Bounds on the lowest ²Σ⁺ and ⁴Σ⁺ levels of He₃H₂⁵⁺ (line, R = 1.5 bohr)

Three electrons move in the continuum around fixed nuclei: He(1), He(2), H(1), H(2) and He(3) lie on a line in that order, with spacing R, where R = 1.5. In atomic units Ĥ = h₁ + h₂ + h₃ + 1/r₁₂ + 1/r₁₃ + 1/r₂₃, with h = −∇²/2 − 2/r_He(1) − 2/r_He(2) − 1/r_H(1) − 1/r_H(2) − 2/r_He(3). Energies omit the nuclear repulsion, 1/1.5 + 2·2/1.5 + 4/1.5 + 3·2/3 + 2/4.5 + 4/4.5 + 4/6 = 10. The point group is C∞v, of whose rotations about the z axis only multiples of 45° are used to sort the states. In each of the sectors ²Σ⁺ (totally symmetric) and ⁴Σ⁺, the levels are E₀ ≤ E₁ ≤ …, with each multiplet counted once. Enclose E₀.

Bounds are rounded outwards (lower ones and ρ down, upper ones up). Percentage gaps come from the printed numbers.

The simplest bound unites the centres. With the hydrogen-like g_A = −∇²/2 − 8/r_A, h = (1/4)g_He(1) + (1/4)g_He(2) + (1/8)g_H(1) + (1/8)g_H(2) + (1/4)g_He(3), so dropping the repulsion and filling each g's shells gives at least −72 for doublets (1s² 2s) and −48 for quartets (1s 2s 2p). The states of h below −1.43 are counted by the eigenvalues above 1 of its Birman–Schwinger kernel. Expanding that in 3250 Sturmians, with a bound on the rest, shows that eigenvalue number 25 is at most 0.992, so there are only 24: 10×σ + 5×π + 2×δ. Gaussian orbitals |i⟩ approximate those, and 3×σ + 3×π more allow for correlation. Bounds on their residuals prove h ≥ Σ eᵢ|i⟩⟨i| − 1.43(1 − P), where P projects on all 33. These are the main ones used below, with their radius about the centre of charge, their mean inverse distance from each kind of centre (which shows where they sit) and their e:

orbital | √⟨r²⟩ | ⟨1/r_He(1)⟩ | ⟨1/r_He(2)⟩ | ⟨1/r_H(1)⟩ | ⟨1/r_H(2)⟩ | ⟨1/r_He(3)⟩ | e
1σ | 1.83 | 0.94 | 1.80 | 0.61 | 0.32 | 0.21 | −4.879
2σ | 2.48 | 1.50 | 0.85 | 0.60 | 0.38 | 0.31 | −4.004
3σ | 2.96 | 0.35 | 0.34 | 0.40 | 0.80 | 1.62 | −3.899
4σ | 1.91 | 0.45 | 0.66 | 1.04 | 0.77 | 0.62 | −3.376
1π | 2.1 | 0.52 | 0.72 | 0.54 | 0.34 | 0.23 | −2.698
5σ | 2.2 | 0.36 | 0.58 | 0.78 | 0.99 | 0.70 | −2.638
1δ | 2.8 | 0.34 | 0.43 | 0.41 | 0.32 | 0.24 | −1.833

Without repulsion a configuration has its bare energy, the sum of its e. Bazley's projection restores part of the repulsion: by Cauchy–Schwarz, 1/r₁₂ is at least the operator that is (Q r₁₂ Q)⁻¹ on a set Q of orbital pairs and 0 elsewhere. One use of it is to split Ĥ into pairs, as half the sum of hᵢ + hⱼ + 2/rᵢⱼ. Each term is then above −8.329 (³Σ⁺) as a triplet and −8.331 (¹Σ⁺) as a singlet. That gives (3/4)(−8.329 − 8.331) ≥ −12.495 for doublets, which have on average 3/2 pairs of each kind, and (3/2)(−8.329) ≥ −12.494 for quartets, whose three pairs are all triplets. With the three projected repulsions kept together, a state with an electron outside P is only known to lie above the other two electrons' bound plus that electron's −1.43. That is a ceiling on the bounds, at −8.822 − 1.43 = −10.252 for doublets and −8.557 − 1.43 = −9.987 for quartets. With all pairs in Q, the sectors with the lowest bounds are:

sector | lowest configuration | bare | configurations | E₀ ≥
²Σ⁺ | (1σ)² 2σ | −4.879 − 4.879 − 4.004 = −13.762 | 1740 | −12.275
²Π | (1σ)² 1π | −4.879 − 4.879 − 2.698 = −12.456 | 2344 | −10.610
²Δ | (1σ)² 1δ | −4.879 − 4.879 − 1.833 = −11.591 | 1436 | ceiling
²Σ⁻ | 1σ (1π)² | −4.879 − 2.698 − 2.698 = −10.275 | 1012 | ceiling
⁴Σ⁺ | 1σ 2σ 3σ | −4.879 − 4.004 − 3.899 = −12.782 | 719 | −11.753
⁴Π | 1σ 2σ 1π | −4.879 − 4.004 − 2.698 = −11.581 | 1088 | −10.463
⁴Δ | 1σ 2σ 1δ | −4.879 − 4.004 − 1.833 = −10.716 | 650 | ceiling
⁴Σ⁻ | 1σ (1π)² | −4.879 − 2.698 − 2.698 = −10.275 | 563 | ceiling

The next bare energies in ²Σ⁺ are (1σ)² 3σ at −13.657, (1σ)² 4σ at −13.134 and 1σ (2σ)² at −12.887. The next bare energies in ⁴Σ⁺ are 1σ 2σ 4σ at −12.259, 1σ 3σ 4σ at −12.154 and 1σ 2σ 5σ at −11.521. With Q limited to pairs of the lowest orbitals (140 s in all), the ceiling and the first two levels' bounds are:

orbitals | ²Σ⁺ ceiling | E₀ ≥ | E₁ ≥ | ⁴Σ⁺ ceiling | E₀ ≥ | E₁ ≥
2 | −10.338 | −12.808 | −12.679 | −10.209 | −12.303 | −12.156
3 | −10.331 | −12.360 | −12.278 | −9.992 | −11.939 | −11.811
4 | −10.316 | −12.342 | −11.793 | −9.989 | −11.785 | −11.198
7 | −10.301 | −12.325 | −11.783 | −9.988 | −11.776 | −11.126
12 | −10.293 | −12.316 | −11.781 | −9.988 | −11.774 | −11.124
17 | −10.288 | −12.311 | −11.771 | −9.987 | −11.764 | −11.115
24 | −10.280 | −12.303 | −11.768 | −9.987 | −11.761 | −11.112
28 | −10.273 | −12.296 | −11.763 | −9.987 | −11.757 | −11.108
33 | −10.252 | −12.275 | −11.759 | −9.987 | −11.753 | −11.105

For a normalized ψ of K symmetrized correlated Gaussians, λ = ⟨Ĥ⟩ is an upper bound and r = (Ĥ − λ)ψ is the residual. If λ < ρ ≤ E₁, then (Ĥ − E₀)(Ĥ − ρ) ≥ 0, which gives Temple's E₀ ≥ λ − ‖r‖²/(ρ − λ). Even with half its kinetic energy, h is certified to stay above −8.7. So with T the electrons' kinetic energy and any s > 0, Ĥ + c ≥ (T + s)/2 for c = 26.1 + s/2. Dividing the product by Ĥ + c discounts the residual's short wavelengths, and gives the weighted bound E₀ ≥ λ − μ(ρ + c)/(ρ − λ) for a certified μ ≥ 2⟨r|(T + s)⁻¹|r⟩. Both norms are rounded up far enough to cover the rounding of λ.

²Σ⁺ has ρ = −11.759, s = 5 and c = 28.6:

K | λ | ‖r‖² | μ | Temple's bound | weighted bound | seconds
4 | −11.878 | 12.8 | 0.396 | −119.5 | −67.921 | 0.2
8 | −12.039 | 10.3 | 0.207 | −48.9 | −24.490 | 0.5
16 | −12.128 | 8.12 | 0.113 | −34.2 | −17.286 | 1.2
32 | −12.176 | 5.18 | 0.0424 | −24.6 | −13.889 | 3.3
64 | −12.194 | 3.33 | 0.0160 | −19.85 | −12.814 | 10
128 | −12.200 | 1.93 | 0.00432 | −16.58 | −12.365 | 45
256 | −12.2026 | 1.01 | 0.00113 | −14.48 | −12.2455 | 180

In the last row ρ − λ = 0.4436, so the weighted bound subtracts 0.00113·16.841/0.4436 ≤ 0.0429.

⁴Σ⁺ has ρ = −11.105, s = 5 and c = 28.6:

K | λ | ‖r‖² | μ | Temple's bound | weighted bound | seconds
4 | −11.428 | 13.9 | 0.350 | −54.5 | −30.386 | 0.2
8 | −11.557 | 10.3 | 0.170 | −34.4 | −18.137 | 0.7
16 | −11.648 | 8.17 | 0.0895 | −26.7 | −14.532 | 1.9
32 | −11.688 | 5.53 | 0.0399 | −21.18 | −12.886 | 5.3
64 | −11.705 | 3.45 | 0.0142 | −17.46 | −12.120 | 16
128 | −11.711 | 1.93 | 0.00374 | −14.90 | −11.819 | 51
256 | −11.7128 | 1.01 | 0.000873 | −13.38 | −11.7380 | 180

In the last row ρ − λ = 0.6078, so the weighted bound subtracts 0.000873·17.495/0.6078 ≤ 0.0252.

Here are the lower bounds together. In brackets is each one's gap to the best upper bound, relative to the ionization energy (the ion's ground energy, from a separate trial function, less this level's upper bound: −8.767 + 12.202 = 3.435 for ²Σ⁺) and the mean electron repulsion (1.021 for ⁴Σ⁺).

method | ²Σ⁺ | ⁴Σ⁺
united centres | −72 (1741%) | −48 (3554%)
bare | −13.762 (45%) | −12.782 (105%)
pairs | −12.495 (8.5%) | −12.494 (77%)
Bazley, 33 orbitals | −12.275 (2.1%) | −11.753 (3.9%)
Temple | −14.48 (66%) | −13.38 (163%)
weighted | −12.2455 (1.2%) | −11.7380 (2.5%)
E₀ ∈ | [−12.2455, −12.2026] | [−11.7380, −11.7128]

⁴Σ⁺ − ²Σ⁺ is in [0.4646, 0.5327], and the first row whose bound on ⁴Σ⁺ proves that order is "Bazley, 33 orbitals". Adding 10 for the centres puts ²Σ⁺ above −2.246, at least 3.754 above separated ground-state He⁺ + He⁺ + He⁺ + H⁺ + H⁺ (−2 − 2 − 2 = −6). Adding 10 for the centres puts ⁴Σ⁺ above −1.738, at least 4.262 above separated ground-state He⁺ + He⁺ + He⁺ + H⁺ + H⁺. The lowest doublet is ²Σ⁺, as the same methods give ²Π ≥ −10.610 and at least −10.252 in every other sector. The lowest quartet is ⁴Σ⁺, as the same methods give ⁴Π ≥ −10.463 and at least −9.987 in every other sector. The last trial functions have these means, which are not bounds (Σ runs over the electrons or their pairs, and equivalent centres are averaged):

state | kinetic energy | r₁₂ | Σ1/rᵢⱼ | Σ1/r_He(1) | Σ1/r_He(2) | Σ1/r_H(1) | Σ1/r_H(2) | Σ1/r_He(3)
²Σ⁺ | 5.303 | 3.67 | 1.300 | 2.401 | 3.262 | 1.542 | 1.435 | 2.251
⁴Σ⁺ | 6.083 | 3.89 | 1.021 | 2.776 | 2.862 | 1.577 | 1.442 | 2.261